The three lowest ¹D levels of C⁴⁺, with the repulsion screened at κ = 0.2

Two electrons move in continuous space around a fixed nucleus of charge 6. In atomic units,
H = p₁²/2 + p₂²/2 − 6/r₁ − 6/r₂ + exp(−0.2r₁₂)/r₁₂.
The ¹D sector has L = 2, even parity and symmetry in the positions of 1 and 2. Its continuum starts at E∞ = −18, the 1s energy of C⁵⁺. Enclose its lowest levels E₁ ≤ E₂ ≤ E₃, relative to the binding energies Bₖ = E∞ − Eₖ, taking the bound on E₄ from a homotopy.

Bounds and the final ranges are rounded outwards (lower ends down, upper ends up), but Ritz values along the path to the nearest. Gaps, shortfalls and margins come from the printed numbers, unless stated otherwise.

The start. Dropping exp(−0.2r₁₂)/r₁₂ leaves the hydrogenic H(0), whose lowest ¹D levels are at least −20.0000 (1s3d), −19.1250 (1s4d), −18.7200 (1s5d), −18.5000 (1s6d), −18.3674 (1s7d), −18.2813 (1s8d), −18.2223 (1s9d), −18.1800 (1s10d), −18.1488 (1s11d), −18.1250 (1s12d) and −18.1066 (1s13d).

The homotopy. H(t) = H(0) + t × exp(−0.2r₁₂)/r₁₂ increases with t, so a lower bound on a level holds for all later t. Each step picks a t at which level j is still under the known bound ρ on level j + 1, and bounds level j by Temple's inequality, Eⱼ ≥ ⟨H⟩ − σ²/(ρ − ⟨H⟩), for a function of 179 terms with variance σ². It starts from H(0)'s level 6, and rounds each bound down:
t | known | ⟨H(t)⟩ | σ² | new
1 | E₆ ≥ −18.2813 | −18.33024 | 1.12e-5 | E₅ ≥ −18.3305
1 | E₅ ≥ −18.3305 | −18.42790 | 0.00113 | E₄ ≥ −18.4396
So the index falls from 6 to 4, and that level's Ritz value at t = 1 is −18.4394.

The lowest Ritz values along the path, in the homotopy's space of 179 terms:
t | E₁ | E₂ | E₃ | E₄ | E₅
0 | −20.0000 | −19.1250 | −18.7200 | −18.5000 | −18.3673
0.25 | −19.8786 | −19.0690 | −18.6911 | −18.4838 | −18.3575
0.5 | −19.7637 | −19.0161 | −18.6637 | −18.4683 | −18.3481
0.75 | −19.6552 | −18.9661 | −18.6378 | −18.4535 | −18.3390
1 | −19.5529 | −18.9190 | −18.6132 | −18.4394 | −18.3302

Temple and Lehmann. Take the bound on E₄ as ρ = −18.4396. No level lies between E₃ and ρ, so (H − E₃)(H + 18.4396) ≥ 0. Any ψ with ⟨H⟩ < −18.4396 and variance σ² then gives E₃ ≥ ⟨H⟩ − σ²/(−18.4396 − ⟨H⟩). Temple's bound uses the third Rayleigh–Ritz function, and Lehmann's the function that maximizes the right-hand side, among
ψ = [w₂²P(Ω) + w₁w₂P(Ω − 2) + w₁²P(Ω − 4)] exp(−6r₁ − 1.3r₂) + [w₂²P(Ω − 2) + w₁w₂P(Ω − 3)] exp(−6r₁ − 6r₂) + (1 ↔ 2),
where wⱼ = xⱼ + iyⱼ, and each P(n) is any polynomial of degree n in r₁, r₂, r₁₂ (absent for n < 0). The table gives the Ritz upper bound, that function's variance, the two lower bounds, and the gap from Lehmann to Ritz.
Ω | terms | Ritz | σ² | Temple | Lehmann | gap/B₃ | seconds
1 | 4 | −1.16 | 111 | – | – | – | 0.06
2 | 12 | −18.4967 | 0.256 | −23.0 | −18.93 | 0.71 | 0.1
3 | 29 | −18.6053 | 0.0291 | −18.79 | −18.636 | 0.050 | 0.3
4 | 59 | −18.6128 | 0.00258 | −18.628 | −18.6145 | 0.0028 | 0.8
5 | 107 | −18.613225 | 1.13e-4 | −18.61388 | −18.613326 | 1.6e-4 | 2
6 | 177 | −18.6132361 | 4.39e-6 | −18.613262 | −18.6132421 | 9.8e-6 | 4
Up to Ω = 1 the Ritz value exceeds −18.4396, so no lower bound is given. Interval arithmetic certifies −18.6132421 ≤ E₃ ≤ −18.6132361, and the upper bound gives the scale B₃ ≈ 0.6132.

A certificate of 10 terms:
ψ = (1 + 0.024r₁₂ − 0.39r₂² − 0.0046r₁r₂ + 0.0048r₁r₁₂ − 0.0077r₁₂² + 0.076r₂³ − 0.000063r₁r₁₂² + 0.0007r₁₂³) w₂² exp(−6r₁ − 1.3r₂) + (1.2r₁₂) w₂² exp(−6r₁ − 6r₂) + (1 ↔ 2)
has ⟨H⟩ ≈ −18.6022 and σ² ≈ 0.00666. Subtracting 0.00666/0.1626 gives E₃ ≥ −18.644, which is 0.050 B₃ short of the upper bound. Refitting without each term in turn, with unrounded coefficients, multiplies the shortfall by 9.4, 1.1, 11, 1.0, 1.0, 1.1, 12, 1.0, 1.1, 1.8.

Uncertified moments of three trial functions for E₃, where a cusp is the mean logarithmic slope of ψ at contact:
function | Ritz, Ω = 2 | Lehmann, Ω = 2 (mostly level 2) | Ritz, Ω = 6
⟨r₁⟩ = ⟨r₂⟩ | 2.252 | 2.375 | 3.416
⟨r₁₂⟩ | 4.266 | 4.508 | 6.588
⟨1/r₁₂⟩ | 0.4037 | 0.2765 | 0.2100
cusp in r₁ (Kato's value: −6) | −6.000 | −6.000 | −6.000

Level 2. The lower bound on E₃, rounded down, now serves as ρ = −18.614, with
ψ = [w₂²P(Ω) + w₁w₂P(Ω − 2) + w₁²P(Ω − 4)] exp(−6r₁ − 1.6r₂) + [w₂²P(Ω − 2) + w₁w₂P(Ω − 3)] exp(−6r₁ − 6r₂) + (1 ↔ 2).
Ω | terms | Ritz | σ² | Temple | Lehmann | gap/B₂ | seconds
1 | 4 | −18.805 | 0.179 | −19.75 | −19.56 | 0.82 | 0.04
2 | 12 | −18.9119 | 0.0266 | −19.002 | −18.948 | 0.039 | 0.1
3 | 29 | −18.9187 | 0.00341 | −18.930 | −18.9240 | 0.0058 | 0.3
4 | 59 | −18.91903 | 2.55e-4 | −18.91987 | −18.91953 | 5.4e-4 | 0.7
5 | 107 | −18.9190415 | 2.07e-5 | −18.919110 | −18.919083 | 4.5e-5 | 2
6 | 177 | −18.9190417 | 1.74e-6 | −18.9190475 | −18.9190447 | 3.3e-6 | 4
So −18.9190447 ≤ E₂ ≤ −18.9190417, and the upper bound gives the scale B₂ ≈ 0.9190.

A certificate of 9 terms:
ψ = (1 − 0.17r₂ − 0.093r₁r₂ + 0.092r₁r₁₂ − 0.046r₂³ + 0.017r₁r₂² − 0.017r₁r₁₂²) w₂² exp(−6r₁ − 1.6r₂) + (−1.1r₂ + 0.73r₁₂) w₂² exp(−6r₁ − 6r₂) + (1 ↔ 2)
has ⟨H⟩ ≈ −18.9184 and σ² ≈ 0.00324. Subtracting 0.00324/0.3044 gives E₂ ≥ −18.930, which is 0.012 B₂ short of the upper bound. Refitted without each term in turn, the shortfall grows by factors of 9.5, 1.6, 1.5, 1.5, 40, 1.4, 1.4, 1.3, 1.7.

Where the slack in E₂ is. By quadrature, each range of the larger distance holds these shares of the Ritz function's probability and variance:
max(r₁, r₂) | probability at Ω = 5 | σ² at Ω = 2 | σ² at Ω = 5
below 0.08 | < 0.1% | 0.1% | 0.1%
0.08 to 0.6 | 0.3% | 55.5% | 47.4%
0.6 to 4 | 42.6% | 38.0% | 46.8%
4 to 10 | 57.1% | 6.4% | 5.6%
above 10 | < 0.1% | < 0.1% | 0.1%

Level 1. The lower bound on E₂, rounded down, now serves as ρ = −18.92, with
ψ = [w₂²P(Ω) + w₁w₂P(Ω − 2) + w₁²P(Ω − 4)] exp(−6r₁ − 2.8r₂) + [w₂²P(Ω − 2) + w₁w₂P(Ω − 3)] exp(−6r₁ − 6r₂) + (1 ↔ 2).
Ω | terms | Ritz | σ² | Temple | Lehmann | gap/B₁ | seconds
0 | 1 | −18.9 | 2.13 | – | – | – | 0.03
1 | 4 | −19.43 | 0.438 | −20.29 | −19.86 | 0.28 | 0.04
2 | 12 | −19.538 | 0.118 | −19.73 | −19.571 | 0.021 | 0.1
3 | 29 | −19.5515 | 0.0174 | −19.580 | −19.5543 | 0.0018 | 0.3
4 | 59 | −19.55283 | 0.00164 | −19.5555 | −19.55302 | 1.2e-4 | 0.8
5 | 107 | −19.552914 | 1.11e-4 | −19.55309 | −19.552928 | 9.0e-6 | 2
6 | 177 | −19.55291886 | 6.34e-6 | −19.552929 | −19.55291987 | 6.5e-7 | 4
Up to Ω = 0 the Ritz value exceeds −18.92, so no lower bound is given. At Ω = 2, by the unrounded values, Lehmann gives up about 0.015 in ⟨H⟩ to cut σ² from 0.118 to 0.0284. So −19.55291987 ≤ E₁ ≤ −19.55291886, and the upper bound gives the scale B₁ ≈ 1.553.

A certificate of 8 terms:
ψ = (r₂ − 0.41r₂² − 0.076r₁r₂ + 0.01r₂r₁₂ + 0.075r₁r₁₂ + 0.29r₂³) w₂² exp(−6r₁ − 2.8r₂) + (0.28 + 0.19r₁₂) w₂² exp(−6r₁ − 6r₂) + (1 ↔ 2)
has ⟨H⟩ ≈ −19.54647 and σ² ≈ 0.00857. Subtracting 0.00857/0.62647 gives E₁ ≥ −19.5602, which is 0.0047 B₁ short of the upper bound. Refitted without each term in turn, the shortfall grows by factors of 38, 4.1, 1.6, 1.2, 1.6, 11, 5.6, 1.5.

What mattered for E₁. With the space at Ω = 5 restricted in one way at a time, the unrounded bounds lie this far from the unrounded Ritz value at Ω = 6, in units of B₁:
restriction | terms | Ritz above | Lehmann below
full space | 107 | 2.7e-6 | 5.3e-6
without exp(−6r₁ − 6r₂) | 80 | 4.1e-5 | 5.3e-5
no r₁₂ in P | 48 | 1.8e-4 | 0.0076
even powers of r₁₂ in P | 68 | 2.0e-5 | 0.0030
P linear in r₁₂ | 78 | 6.7e-6 | 6.0e-4
P quadratic in r₁₂ | 95 | 2.9e-6 | 5.2e-5
only the factor w₂² | 76 | 2.6e-5 | 7.6e-4

What the starting level buys:
start at t = 0 | steps in t | E₄ ≥ | margin over E₃'s upper bound, in B₃
E₄ ≥ −18.5 | none | −18.5 | 0.18
E₅ ≥ −18.3674 | 1 | −18.4397 | 0.28
E₆ ≥ −18.2813 | 1, 1 | −18.4396 | 0.28
E₇ ≥ −18.2223 | 1, 1, 1 | −18.4396 | 0.28
E₈ ≥ −18.18 | 1, 1, 1, 1 | −18.4396 | 0.28
E₉ ≥ −18.1488 | 1, 1, 1, 1, 1 | −18.4396 | 0.28
E₁₀ ≥ −18.125 | 1, 1, 1, 1, 1, 1 | −18.4396 | 0.28
E₁₁ ≥ −18.1066 | 1, 1, 1, 1, 1, 1, 1 | −18.4396 | 0.28

What follows. One unit of energy is about 27.211 eV, and the approximate values come from the lower ends. The last 2 columns show how far each lower bound falls short of the best upper one, divided by that level's scale.
k | Bₖ | ≈ Bₖ in eV | H(0) | Lehmann
1 | 1.55291886 to 1.55291987 | 42.3 | 0.29 | 6.5e-7
2 | 0.9190417 to 0.9190447 | 25.0 | 0.22 | 3.3e-6
3 | 0.6132361 to 0.6132421 | 16.7 | 0.17 | 9.8e-6
The fourth ¹D level is bound by at most 0.44.